The third electron miniband of a CdTe/CdMgTe superlattice with five layers in 11.7 nm

At zero in-plane momentum, an electron's envelope u(z) has H = −(d/dz) p (d/dz) + V, with p = (38.1/m) meV nm² for a relative mass m. These model layers repeat without end:

layer | material | d (nm) | V (meV) | m
1 | Cd0.7Mg0.3Te | 1.2 | 360 | 0.12
2 | CdTe | 5 | 0 | 0.1
3 | Cd0.9Mg0.1Te | 1 | 120 | 0.11
4 | Cd0.7Mg0.3Te | 1 | 360 | 0.12
5 | CdTe | 3.5 | 0 | 0.1

Enclose miniband 3 for all Bloch vectors, in meV.

All bounds are rounded outwards (lower ones down, upper ones up). Widths, gaps and percentages come from the printed bounds.

A free (Neumann) cut lets u jump, so it can only lower the levels. A hard (Dirichlet) one forces u = 0, and can only raise them. Neither leaves any dependence on the Bloch vector. Cutting all five interfaces leaves boxes with levels V + p(jπ/d)², from j = 0 if free and j = 1 if hard. Here p ≈ 317.5, 381.0, 346.36, 317.5, 381.0 and pπ²/d² ≈ 2176, 150.4, 3418, 3134, 307.0. Rounded outwards, the free levels start 0, 0, 120, 150 and the hard ones 151, 307, 602, 1228.

Cutting through the middles of layers 1 and 4 leaves two wells.

between layers | lowest free levels ≥ | lowest hard levels ≤
1 and 4 | 46.8, 188.3, 421.5 | 77.5, 308.2, 685.2
4 and 1 | 67.9, 327.0 | 171.9, 692.4

Sorted, these put miniband 3 in [188.3, 308.2] and miniband 4 above 327.0, which proves a gap between them.

Each level is certified by a count. A layer's solution with end values u and w gives ⟨H − E⟩ = a(u² + w²) − 2buw, where q = √(|E − V|/p), a = pq cot qd and b = pq/sin qd (hyperbolic if E < V). Adding these forms gives an exact Schur complement, a cyclic matrix in which neighbouring interfaces couple by −b (the last by +b if u is antiperiodic). So the levels below E number Σ ⌊qd/π⌋, over layers with E > V, plus that matrix's negative pivots (Wittrick–Williams).

By Floquet theory the bottom of miniband 3 is the third periodic level. At E = 219.6, with p and q unrounded in the later columns:

layer | E − V | q | qd | a | b
1 | −140.4 | 0.6650 | 0.798 | 318.50 | 238.46
2 | 219.6 | 0.7592 | 3.796 | 377.05 | −475.22
3 | 99.6 | 0.5362 | 0.536 | 312.51 | 363.54
4 | −140.4 | 0.6650 | 0.665 | 362.98 | 295.25
5 | 219.6 | 0.7592 | 2.657 | −549.67 | 621.14

From the interface before layer 1, the diagonal is −231.17, 695.55, 689.56, 675.49, −186.69 and the corner entry −621.14. These rounded entries have pivots −231, 942, 450, 382, 1.6, of the same signs as the exact ones, so the count is 1 + 1 = 2 and the bottom is above 219.6.

The top of miniband 3 is the third antiperiodic level. At E = 269:

layer | E − V | q | qd | a | b
1 | −91 | 0.5354 | 0.642 | 300.02 | 247.22
2 | 269 | 0.8403 | 4.201 | 179.53 | −367.04
3 | 149 | 0.6559 | 0.656 | 295.21 | 372.50
4 | −91 | 0.5354 | 0.535 | 347.27 | 302.83
5 | 269 | 0.8403 | 2.941 | −1573.77 | 1606.01

From the interface before layer 1, the diagonal is −1273.75, 479.55, 474.74, 642.48, −1226.50 and the corner entry 1606.01. These rounded entries have pivots −1274, 528, 219, 9.9, −30.8, of the same signs as the exact ones, so the count is 1 + 2 = 3 and the top is below 269.

Bisecting on the same count gives the levels for each choice of cut:

cut at | bottom ≥ | top ≤ | excess over the last row's width | time
every interface | 120 | 602 | 878% | –
every barrier | 188.3 | 308.2 | 143% | 0.2 s
middle of layer 1 only | 209.8 | 280.0 | 42% | 44 ms on average
middle of layer 2 only | 124 | 284 | 225% | –
middle of layer 3 only | 207 | 323 | 135% | –
middle of layer 4 only | 212.0 | 273.3 | 24% | –
middle of layer 5 only | 123 | 374 | 409% | –
no cut | 219.68 | 268.96 | – | 34 ms

The free cut in layer 1 loses about 9.9 at the bottom. Adding γu² just after it and subtracting γu² just before it changes nothing in the uncut crystal, but makes the bound 217.11 at γ = 68, 219.67 at γ = 140 and 207.46 at γ = 270 meV nm. These γ are chosen from the uncut crystal's edge state, as about half, once and twice its p(du/dz)/u ≈ 136 there.

With no cut, the bottom is also at most 219.69 and the top at least 268.95, so the width lies in [49.26, 49.28]. Miniband 2 ends in [123.40, 123.41], so the gap below lies in [96.27, 96.29]. Miniband 4 starts in [373.86, 373.87], so the gap above lies in [104.90, 104.92].